The one-dimensional soft-Coulomb model of He₂

Four electrons on a continuous line repel by w(r) = 1/√(r² + 1), in atomic units. Fixed nuclei of charges 2 and 2 at x = −2.5 and 2.5 attract each with v(x) = −2/√((x + 2.5)² + 1) − 2/√((x − 2.5)² + 1). E is the lowest singlet, and E′ the lowest triplet. Nuclear repulsion is not included.

Bounds, including those on v, orbital energies and Onsager's cost, are rounded outwards (lower ones down, upper ones up). Gaps and the percentage recovered come from the printed numbers.

Cutting the line at ±17 with Neumann conditions can only lower E, and v ≥ −0.241 outside. With one, two, three or four electrons out there, their repulsion dropped and the rest bounded as below, the energy is at least −4.548 − 0.241 = −4.789, −3.570 − 2 × 0.241 = −4.052, −1.913 − 3 × 0.241 = −2.636 or −4 × 0.241 = −0.964. So a lower bound for |x| < 17 holds on the whole line, up to −4.789.

At the nuclei, v(2.5) = −2/√26 − 2 = −2.392. Inside the cuts, orbitals 1 to 6 have energies of at least −1.913, −1.875, −1.312, −1.059, −0.799, −0.608. Dropping w gives E ≥ −2 × 1.913 − 2 × 1.875 = −7.576.

Onsager: w is positive definite, so the four electrons with countercharges 1.5 and 1.5 at −2.5 and 2.5 have energy ≥ 0, self-terms included. In place of their repulsion, v becomes −0.5/√((x + 2.5)² + 1) − 0.5/√((x − 2.5)² + 1), at a cost of ½(4 + 1.5² + 1.5²)w(0) + 2.25w(5) ≤ 4.692. The new levels inside the cuts give E ≥ −2 × 0.434 − 2 × 0.355 − 4.692 = −6.270, recovering 56% of w's effect (about 2.32).

A preliminary trial state gives E ≤ −5.24. Bazley's inequality w ≥ P[P(w + c)⁻¹P]⁻¹P − c holds for any projection P and shift c > 0. If P keeps the orbital products with energy under the cutoff −5.24 + 6c, all others stay at or above −5.24, and a finite matrix gives the bound. Projected singly, the pairs in the orbitals (1,1,2,2), even or odd under exchange, would trade means for harmonic means:
pair | number | ⟨w⟩ | 1/⟨1/(w + 0.05)⟩ − 0.05
(1,1) even | 1 | 0.488 | 0.345
(1,2) odd | 3 | 0.487 − 0.260 ≈ 0.227 | 0.212
(1,2) even | 1 | 0.487 + 0.260 ≈ 0.747 | 0.680
(2,2) even | 1 | 0.491 | 0.329
First order is about −7.576 + 0.488 + 3 × 0.227 + 0.747 + 0.491 ≈ −5.169. The cutoff −4.94 keeps 153 singlets and gives −5.269. The best trial state's main configurations in the first eight orbitals have these uncertified weights.
orbitals | energy | in that matrix's lowest state | in the best trial state
(1,1,2,2) | −2 × 1.913 − 2 × 1.875 = −7.576 | 0.9121 | 0.9059
(1,1,2,4) | −2 × 1.913 − 1.875 − 1.059 = −6.760 | 0.0317 | 0.0324
(1,2,2,3) | −1.913 − 2 × 1.875 − 1.312 = −6.975 | 0.0233 | 0.0218
(1,2,2,5) | −1.913 − 2 × 1.875 − 0.799 = −6.462 | 0.0166 | 0.0184
(1,1,2,6) | −2 × 1.913 − 1.875 − 0.608 = −6.309 | 0.0040 | 0.0047
(1,2,3,4) | −1.913 − 1.875 − 1.312 − 1.059 = −6.159 | 0.0029 | 0.0034
(2,2,3,3) | −2 × 1.875 − 2 × 1.312 = −6.374 | 0.0015 | 0.0017
all others | – | 0.0079 | 0.0117

Rayleigh–Ritz with walls at ±17 gives upper bounds, and gaps are relative to w's effect, 2.32.
c | cutoff | Neumann states | lower | upper | gap | time
0.05 | −4.94 | 153 | −5.269 | −5.250 | 0.82% | 90 ms
0.15 | −4.34 | 390 | −5.2614 | −5.2520 | 0.41% | 0.17 s
0.3 | −3.44 | 1235 | −5.2572 | −5.2529 | 0.19% | 1.0 s
With fewer states, Neumann cuts at ±4 give −5.555 inside but only −6.550 outside, and walls there give −4.788. Neumann cuts at ±7 give −5.259 inside and −5.190 outside, and walls there give −5.251. Altogether −5.2572 ≤ E ≤ −5.2529.

The same method encloses the other state.
state | bound without w (inside the cuts) | main orbitals and weight | lower | upper | minus E
lowest triplet | −7.013 | (1,1,2,3), 56% | −4.8307 | −4.8244 | [0.4222, 0.4328]

Moving the two nuclei gives:
distance | nuclear repulsion | that plus E | E′ − E
4 | 4w(4) = 0.9701 | [−4.4633, −4.4567] | [0.4048, 0.4234]
4.5 | 4w(4.5) = 0.8677 | [−4.4707, −4.4638] | [0.4135, 0.4324]
5 | 4w(5) = 0.78446 | [−4.4728, −4.4684] | [0.4222, 0.4328]
5.5 | 4w(5.5) = 0.7155 | [−4.4778, −4.4704] | [0.4169, 0.4374]
6.5 | 4w(6.5) = 0.6082 | [−4.4809, −4.4729] | [0.4141, 0.4371]